Density-matrix conditions for a 12-site piece of the triangular lattice in the attractive Hubbard model

The sites, with one orbital each, lie on a triangular grid:

 1   2   3   4   5
   6   7   8   9
        10
      11  12

The 20 nearest-neighbour bonds are 1–2–3–4–5, 6–7–8–9, 10–11–12, 1–6, 2–6, 2–7, 3–7, 3–8, 4–8, 4–9, 5–9, 7–10, 8–10 and 10–12. The Hamiltonian is H = −Σ tᵢⱼhᵢⱼ + U Σ nᵢ↑nᵢ↓, where hᵢⱼ = Σσ (c†ᵢσ cⱼσ + h.c.) hops along a bond. The hopping tᵢⱼ is 2 on 11–12, and 1 on the other bonds, with U = −2.

We bound E₀, the lowest energy of this finite lattice model with 10 electrons and any spin, by minimizing ⟨H⟩ under conditions that every two-electron density matrix obeys. The dual solutions are verified in interval arithmetic.

Bounds are rounded outwards (lower ones down, upper ones up, after a tiny safety margin that can shift even round values). Gaps, gains and their percentages come from the printed numbers.

The one-electron levels are −3.850, −2.675, −2.414, −1.030, −0.117, 0.414, 0.931, 1, 1.676, 2 (twice) and 2.066, so 10 free electrons close a shell below a gap of 0.531. The best determinant found gives E₀ ≤ −24.510 and a Lanczos vector of spin 0 over 627,264 determinants gives E₀ ≤ −25.078, a correlation energy of 0.568.

Averaged over spin rotations and the four permutations of the sites that preserve H, the one- and two-electron density matrices have 2085 distinct entries, which fix ⟨H⟩ and are tied by ⟨Σnᵢ⟩ = 10 and ⟨c†c(Σnᵢ − 10)⟩ = 0. Condition D asks for ⟨A†A⟩ ≥ 0 for every combination A of products cc, which gives blocks of 78 singlet and 66 triplet pairs. Alone, it lets all 45 electron pairs take the ground state of two electrons with the one-body terms divided by 9. That energy is at least −2.1234 for a singlet and −0.7251 for a triplet, so E₀ ≥ 45×(−2.1234) = −95.5530. This puts 4.34 electrons in one orbital.

Q does the same for c†c†, and G for c†c less a constant, with 144 charge and 144 spin operators. T1 and T2 ask for ⟨A†A + AA†⟩ ≥ 0 with A made of ccc or of c†cc, in which three-electron terms cancel. Here their terms lie on at most two sites or on one of the 36 connected triples. Symmetry splits the blocks further.

conditions | largest block | seconds | E₀ ≥ | gap/correlation energy
DQ | 39 | 6.5 | −92.489 | 11868%
DG | 66 | 9.6 | −25.312 | 41%
DQG | 66 | 10 | −25.260 | 32%
DQG + T1 | 93 | 14 | −25.239 | 28%
DQG + T2 terms within a bond | 67 | 12 | −25.259 | 32%
DQG + T2 terms on any two sites | 184 | 16 | −25.225 | 26%
DQG + T1 + T2 | 286 | 44 | −25.157 | 14%

The optima found violate the missing conditions by these lowest eigenvalues, for A with a unit vector of coefficients over distinct products of spin orbitals.

optimum | Q (singlet, triplet) | G (charge, spin) | T1 (spin ½, 3/2) | T2 (spin ½, 3/2)
D | −2.1, −2.0 | −11, −17 | −2.8, −2.5 | −17, −17
DQ | imposed | −4.0, −4.0 | −0.47, −0.37 | −4.0, −4.0
DG | −0.030, −0.0032 | imposed | −0.014, −0.0034 | −0.023, −0.0078
DQG | imposed | imposed | −0.0079, −0.0029 | −0.016, −0.0077
DQG + T1 | imposed | imposed | imposed | −0.010, −0.0063

A most violated T2 operator at the DQG optimum has 2%, 76% and 22% of its weight on one, two and three sites. Of the 0.103 that T1 and T2 gain together, T1 alone brings 20% and T2 within bonds 1%. Taking one block out of DQG lowers its unrounded bound by 66.700 for G's spin block, 0.048 for Q's singlets, 0.033 for G's charge block, 0.011 for D's singlets and 0.008 for D's triplets, and by under 0.001 for Q's triplets. Some of the uncertified optimal moments compare with the symmetry-averaged trial state's as follows.

moment | DQ | DQG | all five | trial state
⟨n₁⟩ | 0.914 | 0.698 | 0.702 | 0.679
⟨n₂⟩ | 0.808 | 0.734 | 0.730 | 0.722
⟨n₃⟩ | 0.872 | 1.296 | 1.308 | 1.355
⟨n₆⟩ | 0.861 | 0.792 | 0.785 | 0.790
⟨n₇⟩ | 0.795 | 0.775 | 0.772 | 0.766
⟨n₁↑n₁↓⟩ | 4.099 | 0.196 | 0.192 | 0.175
⟨n₂↑n₂↓⟩ | 3.605 | 0.197 | 0.183 | 0.172
⟨n₃↑n₃↓⟩ | 3.883 | 0.491 | 0.489 | 0.506
⟨n₆↑n₆↓⟩ | 3.854 | 0.226 | 0.215 | 0.211
⟨n₇↑n₇↓⟩ | 3.529 | 0.215 | 0.202 | 0.190
⟨h₁₂⟩ | 0.133 | 0.978 | 0.980 | 0.992
⟨h₁₆⟩ | 0.114 | 1.225 | 1.238 | 1.259
⟨h₂₃⟩ | 0.181 | 0.924 | 0.936 | 0.942
⟨h₂₆⟩ | 0.108 | 0.969 | 0.978 | 0.990
⟨h₂₇⟩ | 0.123 | 0.538 | 0.536 | 0.520
⟨S₁·S₂⟩ | −0.009 | −0.071 | −0.075 | −0.078
⟨S₁·S₆⟩ | −0.006 | −0.106 | −0.109 | −0.115
⟨S₂·S₃⟩ | −0.017 | −0.061 | −0.065 | −0.069
⟨S₂·S₆⟩ | −0.006 | −0.070 | −0.075 | −0.080
natural occupation 4 | 1.000 | 1.916 | 1.912 | 1.927
natural occupation 5 | 0.998 | 1.837 | 1.847 | 1.910
natural occupation 6 | 0.925 | 0.107 | 0.111 | 0.063
natural occupation 7 | 0.819 | 0.059 | 0.054 | 0.044

As the electron number N varies, the first three rungs give these lower bounds.

N | best determinant | trial spin | E₀ ≤ | DQ | DG | DQG | last gap/correlation energy
6 | −19.522 | 0 | −19.820 | −34.553 | −19.849 | −19.844 | 8.1%
7 | −20.974 | 1/2 | −21.316 | −46.159 | −21.489 | −21.458 | 42%
8 | −22.662 | 0 | −23.150 | −59.729 | −23.250 | −23.227 | 16%
9 | −23.382 | 1/2 | −23.880 | −75.191 | −24.251 | −24.191 | 62%
10 | −24.510 | 0 | −25.078 | −92.489 | −25.312 | −25.260 | 32%
11 | −24.859 | 1/2 | −25.409 | −111.535 | −25.986 | −25.884 | 86%
12 | −25.730 | 0 | −26.301 | −132.001 | −26.624 | −26.534 | 41%